Bounds on the spin states of a linear bridge between formally t₂g² and t₂g³ ions

The cluster has eight orbitals and nine electrons, with model parameters in eV:
- ion A: orbitals xz, yz and xy at ε = 1, with yz raised by 0.5; U = 3, J = 0.5
- ligand L: orbitals x and y at ε = 0; no interaction
- ion B: orbitals xz, yz and xy at ε = −2, with yz raised by 0.5; U = 3, J = 0.5
Each atom has Σ εᵢnᵢ + U Σ nᵢ↑nᵢ↓, plus Kanamori's (U − 5J/2)nᵢnⱼ − 2J Sᵢ·Sⱼ + J(c†ᵢ↑c†ᵢ↓cⱼ↓cⱼ↑ + h.c.) for each pair of its orbitals. The hopping −t Σσ (c†ᵢσ cⱼσ + h.c.) has t = 0.6 for A(xz)–L(x), A(yz)–L(y), B(xz)–L(x) and B(yz)–L(y).

E(S) is this finite model's lowest energy with total spin S, measured from 2.5 eV, the rounded minimum without hopping. Which spin is lowest, and how much of the Hilbert space does a proof need?

Bounds are rounded outwards (lower ones down, upper ones up, after a tiny safety margin that can shift even round values). Unless stated otherwise, differences and percentages come from the printed numbers.

Write n(s) for an atom with n electrons and spin s. The atomic multiplets used below are
- A: 1(1/2) at 1; 2(1) at 3.5; 2(0) at 4.5; 3(3/2) at 8; 3(1/2) at 9.293, 9.5 and 10.707; 4(1) at 16
- L: 0 for any filling
- B: 2(1) at −2.5; 3(3/2) at −1; 3(1/2) at 0.5; 4(1) at 4 and 4.5

Sort the states of spin S into classes by the multiplet on each atom. If a state's parts have lengths xₖ, then ⟨H⟩ ≥ Σ fₖxₖ² − 2Σ τₖₗxₖxₗ, where fₖ is class k's atomic energy and τₖₗ, for l < k, is the norm of the hopping between two classes. So this comparison matrix's lowest eigenvalue bounds E(S) from below. H also conserves the parity of the electron count in each of {A(xz), L(x), B(xz)}, {A(yz), L(y), B(yz)}, A(xy) and B(xy), so each parity sector can have its own matrix, and E(S) is at least the least of their bounds. Numerically a lowest state lies in (even, odd, odd, odd) for S = 1/2, 3/2 and 5/2. There the matrix has 152 classes for S = 1/2, 120 classes for S = 3/2 and 39 classes for S = 5/2, of which the table lists the main ones.

class | A L B | f | τ to earlier rows, S = 1/2 | τ to earlier rows, S = 3/2 | τ to earlier rows, S = 5/2 | x² at the bound, S = 1/2 | true weight
1 | 2(1) 4(0) 3(3/2) | 0 | – | – | – | 0.911 | 0.936
2 | 2(0) 4(0) 3(3/2) | 1 | no such state | – | no such state | – | –
3 | 2(1) 4(0) 3(1/2) | 1.5 | – | – | no such state | 0.010 | <10⁻⁵
4 | 1(1/2) 4(0) 4(1) | 2.5 | – | – | no such state | 0.002 | 0.001
5 | 3(3/2) 4(0) 2(1) | 3 | – | – | – | 0.001 | 0.00007
6 | 3(3/2) 3(1/2) 3(3/2) | 4.5 | 0.693 to 1, 0.693 to 5 | 0.693 to 1, 0.693 to 5 | 0.693 to 1, 0.693 to 5 | 0.023 | 0.021
7 | 2(1) 3(1/2) 4(1) | 5 | 0.600 to 1, 0.600 to 3, 0.735 to 4 | 0.600 to 1, 0.600 to 3, 0.735 to 4 | 0.600 to 1 | 0.018 | 0.014
8 | 2(1) 3(1/2) 4(1) | 5.5 | 0.600 to 1, 0.600 to 3 | 0.600 to 1, 0.600 to 3 | 0.600 to 1 | 0.013 | 0.011
9 | 3(1/2) 3(1/2) 3(3/2) | 5.793 | 0.554 to 1 | 0.554 to 1, 0.554 to 2 | 0.554 to 1 | 0.009 | 0.009
10 | 3(1/2) 3(1/2) 3(3/2) | 6 | 0.490 to 1 | 0.490 to 1, 0.849 to 2 | 0.490 to 1 | 0.007 | 0.006
11 | 3(3/2) 3(1/2) 3(1/2) | 6 | 0.693 to 3, 0.490 to 5 | 0.693 to 3, 0.490 to 5 | 0.490 to 5 | 0.0003 | <10⁻⁵
12 | 3(1/2) 3(1/2) 3(3/2) | 7.207 | 0.230 to 1 | 0.230 to 1, 0.230 to 2 | 0.230 to 1 | 0.001 | 0.001
13 | 3(3/2) 2(1) 4(1) | 9.5 | 0.600 to 6, 0.693 to 7, 0.490 to 11 | 0.600 to 6, 0.693 to 7, 0.600 to 11 | 0.600 to 6, 0.548 to 7, 0.490 to 11 | 0.0005 | 0.0003
14 | 4(1) 2(1) 3(3/2) | 12.5 | 0.600 to 6, 0.554 to 9, 0.490 to 10, 0.230 to 12 | 0.600 to 6, 0.679 to 9, 0.600 to 10, 0.281 to 12 | 0.600 to 6, 0.554 to 9, 0.490 to 10, 0.230 to 12 | 0.0002 | 0.0001
the rest | … | … | … | … | … | 0.004 | 0.001

With their entries unrounded, the whole matrices' lowest eigenvalues are at least −0.3720, −0.3923 and −0.3449. Next, keep all states below a cut in f. Alone they give an upper bound. Keeping their coupling to the rest, whose own block is replaced by floors from its comparison matrix, gives a lower bound. For S = 1/2 the cuts keep 3, 41, 181, 688 and 1596 of 2352 states. The last row is a verified diagonalization, and the others took 67 s in all.

method | E(1/2) | E(3/2) | E(5/2)
classes by charge alone | ≥ −0.5928 | ≥ −0.5924 | ≥ −0.3960
classes by multiplet | ≥ −0.5394 | ≥ −0.6144 | ≥ −0.4314
classes by multiplet and parity | ≥ −0.3720 | ≥ −0.3923 | ≥ −0.3449
cut at 1 eV | [−0.372, 0.001] | [−0.393, 0.001] | [−0.345, 0.001]
cut at 3 eV | [−0.372, 0.001] | [−0.393, 0.001] | [−0.345, 0.001]
cut at 6 eV | [−0.3601, −0.2846] | [−0.3569, −0.2840] | [−0.3446, −0.2831]
cut at 10 eV | [−0.3445, −0.3307] | [−0.3429, −0.3299] | [−0.3396, −0.3285]
cut at 16 eV | [−0.3419, −0.3416] | [−0.3404, −0.3401] | [−0.3379, −0.3377]
all states | [−0.34182, −0.34181] | [−0.34035, −0.34034] | [−0.33785, −0.33784]

For S = 1/2 the multiplet bound in the sector shown misses the last row's upper end by 0.03019 eV, or 8.8% of |E(1/2)|, which measures the gain from hopping. Making the true state's couplings between classes all negative accounts for 2% of the unrounded slack; that part is interference around loops of classes. Finer classes needn't help: for S = 3/2 and 5/2, splitting the charge classes by multiplet lowers the bound. The ground state is a doublet, as the same diagonalization puts the spins not shown at or above 4.385 eV, and the quartet is 1.46 to 1.48 meV higher. Given its upper bound, the rows down to the cut at 16 eV already exclude the other spins shown. Comparing the bounds by multiplet and parity with each other would wrongly favour S = 3/2. Successive intervals from S = 1/2 are in the ratio 1 : 1.70, where a Heisenberg coupling gives 1 : 5/3 and pure double exchange gives equal ones.

With every hopping scaled, the bound by multiplet and parity and a numerical eigenvector give these brackets.

factor | E(1/2) | E(3/2) | E(5/2) | width/|E(1/2)|
0.25 | [−0.02163, −0.02151] | [−0.02171, −0.02151] | [−0.02154, −0.02150] | 0.56%
0.5 | [−0.0877, −0.0859] | [−0.0890, −0.0858] | [−0.08613, −0.08568] | 2.1%
1.5 | [−0.947, −0.763] | [−1.029, −0.756] | [−0.779, −0.743] | 24%
2 | [−2.033, −1.346] | [−2.125, −1.328] | [−1.391, −1.285] | 51%